A strict-correlation bound on the ground state of five electrons hopping on 9 sites of a body-centred cubic lattice

A finite lattice model has five spin-½ electrons, at most two per site. With coordinates in units of 1/√3, the sites are A (3,0,0), B (3,2,0), C (2,1,1), D (4,1,1), E (1,0,2), F (3,0,2), G (1,2,2), H (3,2,2), J (0,3,3). The softened Coulomb pair energy 300/√(r² + 9) is rounded to w = 95, 93, 88, 84, 83, 77, 73, 71 at squared distances r² = 1, 4/3, 8/3, 11/3, 4, 19/3, 8, 9. A pair on one site has w = 100. An attraction −w to each of A, D and G (−100 on the site itself) gives the rounded site energies v = A −278, B −276, C −283, D −279, E −265, F −276, G −267, H −276, J −239. With n_i counting the particles on site i, the Hamiltonian is Ĥ = T + Σ v_i n_i + W, where W is the total repulsion and T hops with amplitude −t = −10 along the bonds AC, AD, BC, BD, CE, CF, CG, CH, DF, DH, GJ. E₀ is its lowest eigenvalue.

Bounds are rounded outwards (lower ones down, upper ones up). Gaps come from the printed numbers.

The pair energies are
    A   B   C   D   E   F   G   H   J
A 100  93  95  95  88  93  83  88  71
B     100  95  95  83  88  88  93  77
C         100  93  95  95  95  95  83
D             100  84  95  84  95  73
E                 100  93  93  88  84
F                     100  88  93  77
G                         100  93  95
H                             100  84
J                                 100

Upper bounds. Without hopping, the best configuration (list of occupied sites) is ABDEJ, with repulsion 93 + 95 + 88 + 71 + 95 + 83 + 77 + 84 + 73 + 84 = 843 and site energy −1337, so E₀ ≤ −494. A trial vector from diagonalizing 3024 states of least |S_z| gives E₀ ≤ −559.11, with ⟨n⟩ = A 1.09, B 0.36, C 0.55, D 0.87, E 0.14, F 0.29, G 0.62, H 0.20, J 0.89 (rounding makes them total 5.01). Gaps are relative to the 65.11 that hopping gains.

Lower bounds. For any potential u, Ĥ = (T + Σ (v_i + u_i) n_i) + (W − Σ u_i n_i). The first part describes free fermions, and is at least the sum of its lowest filled levels, which are rounded down here. The second is classical, and is at least its minimum over the 882 configurations.
1. Take u = 0. The filled levels sum to −2·308.87 − 2·285.79 − 277.51 = −1466.83. The classical minimum is 820, at AADJJ. So E₀ ≥ −646.83 (gap 135%).
2. Take u = −v, which leaves bare hopping. The filled levels sum to −2·30.34 − 2·12.31 − 5.37 = −90.67. The classical minimum is 843 − 1337 = −494, at ABDEJ. So E₀ ≥ −584.67 (gap 39%).
3. Take the mean field of the trial occupations, Σ_{j≠i} w_ij ⟨n_j⟩ + 50⟨n_i⟩, rounded and shifted: u = (25, 64, 70, 39, 66, 68, 51, 77, 0). The filled levels sum to −2·263.00 − 2·243.21 − 240.77 = −1253.19. The classical minimum is 904 − 350 = 554, at BEEHH. So E₀ ≥ −699.19 (gap 215%).
4. Maximize over u, which is Kohn–Sham theory with the strictly correlated functional, and round: u = (35, 37, 53, 38, 31, 40, 39, 43, 0). The filled levels sum to −2·266.75 − 2·246.93 − 241.55 = −1268.91. The classical minimum is 867 − 165 = 702, at ABCFJ (tied with 10 others). So E₀ ≥ −566.91 (gap 12%).

Before u is rounded, mixtures of the free ground states and of the classical minima share one density, A 0.96, B 0.43, C 0.63, D 0.82, E 0.22, F 0.26, G 0.56, H 0.19, J 0.93 (uncertified). The determinant of the filled levels is itself a trial state, with energy at most −556.2. The gap of 7.80 has two sources: the trial vector lies 1.62 above step 4's sum of levels and 6.18 above its classical minimum. Eight of the vector's likeliest configurations are
configuration | repulsion W | Σu | W − Σu above its minimum | probability
ADDGJ | 853 | 150 | 1 | 0.041
ACDDJ | 871 | 164 | 5 | 0.037
ABDGJ | 854 | 149 | 3 | 0.037
ABCDJ | 870 | 163 | 5 | 0.035
ADFGJ | 854 | 152 | 0 | 0.034
ACDGJ | 867 | 165 | 0 | 0.031
ACDFJ | 870 | 166 | 2 | 0.029
ACCDJ | 881 | 179 | 0 | 0.024

Changing the hopping, with u optimized anew and each gap relative to that hopping's gain:
t | E₀ ≥, with u = 0 | E₀ ≥, best u | E₀ ≤ | gap
2 | −590.5 | −504.51 | −500.33 | 66%
5 | −610.1 | −526.58 | −520.10 | 25%
10 | −646.9 | −566.91 | −559.11 | 12%
20 | −725.9 | −653.00 | −644.35 | 5.8%
50 | −986.1 | −921.84 | −913.32 | 2.0%
200 | −2340.6 | −2279.61 | −2270.96 | 0.49%